Local energies of the spin-1 XXZ chain with biquadratic exchange

Each site n ∈ ℤ has a spin Sₙ of length 1 (ħ = 1), and

H = Σₙ [SˣₙSˣₙ₊₁ + SʸₙSʸₙ₊₁ + 0.25 SᶻₙSᶻₙ₊₁ − 0.25 (Sₙ·Sₙ₊₁)²].

Bound the ground-state energy per site, e, by Barta's inequality with Jastrow functions.

Bounds are rounded outwards (lower ones down, upper ones and ⟨H⟩ up). Gaps come from the printed bounds.

Turning S₁, S₃, … by π about z leaves no positive off-diagonal element. The ground state is then nonnegative, so for any ψ > 0, e is an average of the local energy Hψ/ψ per site over configurations, and at least its minimum. For spins of length s and z component m, put ψ = φ Π √binomial(2s, s + m). A step from m to m ± 1 then contributes s ∓ m in place of a square root. In patterns, +, 0 and − are m = 1, 0 and −1.

For φ = 1 the local energy is 0 on the repeated pattern +, −1.75 on 0, −1.25 on +0, −3.5 on +−, −7/3 on ++− and −2.375 on +0+−, and a search of all patterns finds nothing lower than −3.5.

For φ = Πₙ u^((Sᶻₙ)²), lowering Sᶻₙ and raising Sᶻₙ₊₁ multiplies φ by u^(−2Sᶻₙ + 2Sᶻₙ₊₁ + 2); lowering Sᶻₙ twice and raising Sᶻₙ₊₁ twice, by 1 (with the values before the move).

pattern | local energy | at u = 5/4
+ | 0 | 0.0000
0 | −0.5 − 1.25u² | −2.4531
+0 | −1.25 | −1.2500
+− | −1 − 2.5u⁻² | −2.6000
+0+− | −1.125 − 1.25u⁻² | −1.9250

Each piece of the local energy depends on at most two consecutive spins, so a configuration is a path through overlapping words, and the lowest is a cycle. The table shows a few, including the lowest from a search of them all, the pattern +−, so e ≥ −2.6. In units of 1/320, the pieces that depend on a word's last spin and on none later add up to 0 on ++, −400 on +0, −832 on +−, −400 on 0+, −785 on 00, −400 on 0−, −832 on −+, −400 on −0, 0 on −−. Each is at least −832.

For φ = Πₙ u^((Sᶻₙ)²) v^(SᶻₙSᶻₙ₊₁) w^(SᶻₙSᶻₙ₊₂), lowering Sᶻₙ and raising Sᶻₙ₊₁ multiplies φ by u^(−2Sᶻₙ + 2Sᶻₙ₊₁ + 2) v^(−Sᶻₙ₋₁ + Sᶻₙ − Sᶻₙ₊₁ + Sᶻₙ₊₂ − 1) w^(−Sᶻₙ₋₂ + Sᶻₙ₋₁ − Sᶻₙ₊₂ + Sᶻₙ₊₃); lowering Sᶻₙ twice and raising Sᶻₙ₊₁ twice, by v^(−2Sᶻₙ₋₁ + 2Sᶻₙ₊₂) w^(−2Sᶻₙ₋₂ + 2Sᶻₙ₋₁ − 2Sᶻₙ₊₂ + 2Sᶻₙ₊₃).

pattern | local energy | at u = 14/13, v = 17/19, w = 21/20
+ | 0 | 0.0000
0 | −0.5 − 1.25u²v⁻¹ | −2.1203
+0 | −0.25 − vw⁻² | −1.0616
+− | −0.75 − 2.5u⁻²v³w⁻⁴ − 0.25v⁴w⁻⁸ | −2.12872
++− | −0.5 − (5/3)u⁻²vw² − (1/6)w⁴ | −2.1202
++−− | −0.375 − 1.25u⁻²v⁻¹w⁴ − 0.125v⁻⁴w⁸ | −2.1274

With words of six spins, the search finds no cycle below the pattern +−, so e ≥ −2.1288.

A matrix-product state of bond dimension 32 gives e ≤ −1.779. Each row below optimizes one factor for every product of z components of its type and of even degree. The factors printed above were simplified, so a row of the same type can do better. A gap is the distance to −1.779 as a fraction of that bound's depth below the infinite-temperature energy of −1/3.

products | factors | e ≥ | gap | some lowest patterns | ⟨H⟩ in ψ | time
one site | 1 | −2.536 | 52% | 0, +− | −1.442 | 0.01 s
pairs, distance ≤ 1 | 2 | −2.125 | 24% | 0, +−, ++−− | −1.641 | 0.01 s
pairs, distance ≤ 2 | 3 | −2.125 | 24% | 0, +−, ++− | −1.575 | 0.01 s
pairs, distance ≤ 3 | 4 | −2.067 | 20% | 0, +−, ++−− | −1.715 | 0.06 s
pairs, distance ≤ 4 | 5 | −2.067 | 20% | 0, +−, +++−− | not computed | 0.4 s
degree ≤ 4, distance ≤ 2 | 8 | −1.898 | 8.2% | 0, +−, +0− | −1.679 | 0.03 s
degree ≤ 4, distance ≤ 3 | 17 | −1.837 | 4.0% | 0, +−, +++− | −1.607 | 0.2 s

So local energies and that state give −1.837 ≤ e ≤ −1.779. The lower bound comes from the optimized factors of the row “degree ≤ 4, distance ≤ 3”, by a separate certificate that is not printed. For comparison, locally translation-invariant density matrices on five spins give e ≥ −1.834 (0.2 s). Altogether, with those density matrices, −1.834 ≤ e ≤ −1.779.